Four electrons on a sphere

Four electrons move on a continuous sphere of radius R = 1 bohr. In units of R and ħ²/mR², and with angular momenta l, H = Σ½lᵢ² + ΣV over six pairs, with V = 1/r along the chord r. E is the lowest level of symmetry ¹Dᵉ.

Bounds are rounded outwards (lower ones down, upper ones up). Gaps come from the printed numbers.

Shells l = 0, 1, 2, 3, … have energies 0, 1, 3, 6, … This symmetry first occurs in the configuration s²p², and has 1, 1, 3, 1, 1, 6, 4, … multiplets at kinetic energies 2, 4, 5, 6, 7, 8, 9, … So r ≤ 2 gives E ≥ 2 + 6 × 0.5 = 5.

In Legendre polynomials 1/r = ΣPₖ and r = 4/3 − (4/5)P₁ − (4/21)P₂ − … By exchange symmetry and angular momentum J, that state and the first of some other symmetries have these numbers of pairs.
pair | J | ⟨1/r⟩ = ⟨P₀⟩ + ⟨P₁⟩ + … | ⟨r⟩ | ¹Dᵉ | ³Pᵉ | ¹Sᵉ | ³D°
s², symmetric | 0 | 1 | 4/3 | 1 | 1 | 1 | 0
sp, antisymmetric | 1 | 1 − 1/3 = 2/3 | 8/5 | 3 | 3 | 3 | 5/2
sp, symmetric | 1 | 1 + 1/3 = 4/3 | 16/15 | 1 | 1 | 1 | 1/2
p², antisymmetric | 1 | 1 + 0 − 1/5 = 4/5 | 48/35 | 0 | 1 | 0 | 3/2
p², symmetric | 0 | 1 + 0 + 2/5 = 7/5 | 44/35 | 0 | 0 | 1 | 0
p², symmetric | 2 | 1 + 0 + 1/25 = 26/25 | 232/175 | 1 | 0 | 0 | 3/2
For ¹Dᵉ, first order is 2 + 1 × (1.0000 + 2.0000 + 1.3333 + 1.0400), so E ≤ 7.374. Bazley's V ≥ Π(ΠV⁻¹Π)⁻¹Π, with Π projecting on this configuration, puts 1/⟨r⟩ for ⟨1/r⟩, giving 2 + 1 × (0.7500 + 1.8750 + 0.9375 + 0.7543) ≈ 6.317, but the untouched levels start at 4, so only that much is proved.

Projecting V + c on all products under a kinetic cut leaves the others above cut − 6c. For example 1/(V + 3.4) ≈ 0.234 − 0.0384P₁ − 0.0275P₂ − 0.0209P₃ − … Against Rayleigh–Ritz there, relative to the Coulomb shift 5.02:
cut | multiplets | c | lower | upper | gap | time
5 | 2 | 0 | 5.000 | 7.326 | 46% | 6 ms
8 | 7 | 0.1 | 6.752 | 7.114 | 7.2% | 30 ms
10 | 17 | 0.4 | 6.809 | 7.078 | 5.4% | 60 ms
14 | 40 | 1.1 | 6.884 | 7.041 | 3.1% | 0.13 s
20 | 90 | 2.1 | 6.919 | 7.027 | 2.2% | 0.40 s
28 | 226 | 3.4 | 6.942 | 7.018 | 1.5% | 5.3 s
At the last cut c = 0 would give 6.907. Altogether 6.942 ≤ E ≤ 7.018. In the trial state's main configurations, the projected (and trial) state has weight 0.943 (0.930) in s²p², 0.029 (0.033) in sp²d, 0.014 (0.017) in p⁴, 0.004 (0.006) in s²d² and 0.004 (0.005) in s²pf, and its pairs average P₁ ≈ −0.165 (−0.168), P₂ ≈ −0.024 (−0.029) and P₃ ≈ −0.006 (−0.009).

The same method encloses those other symmetries' lowest levels.
symmetry | first in | first order | lowest level | against E
³Pᵉ | s²p² | 2 + 1 × (1.0000 + 2.0000 + 1.3333 + 0.8000) ≈ 7.133 | [6.774, 6.850] | 0.092 to 0.244 below
¹Sᵉ | s²p² | 2 + 1 × (1.0000 + 2.0000 + 1.3333 + 1.4000) ≈ 7.733 | [7.15, 7.28] | 0.132 to 0.338 above
³D° | sp³ | 3 + 1 × (1.6667 + 0.6667 + 1.2000 + 1.5600) ≈ 8.093 | [7.712, 7.771] | 0.694 to 0.829 above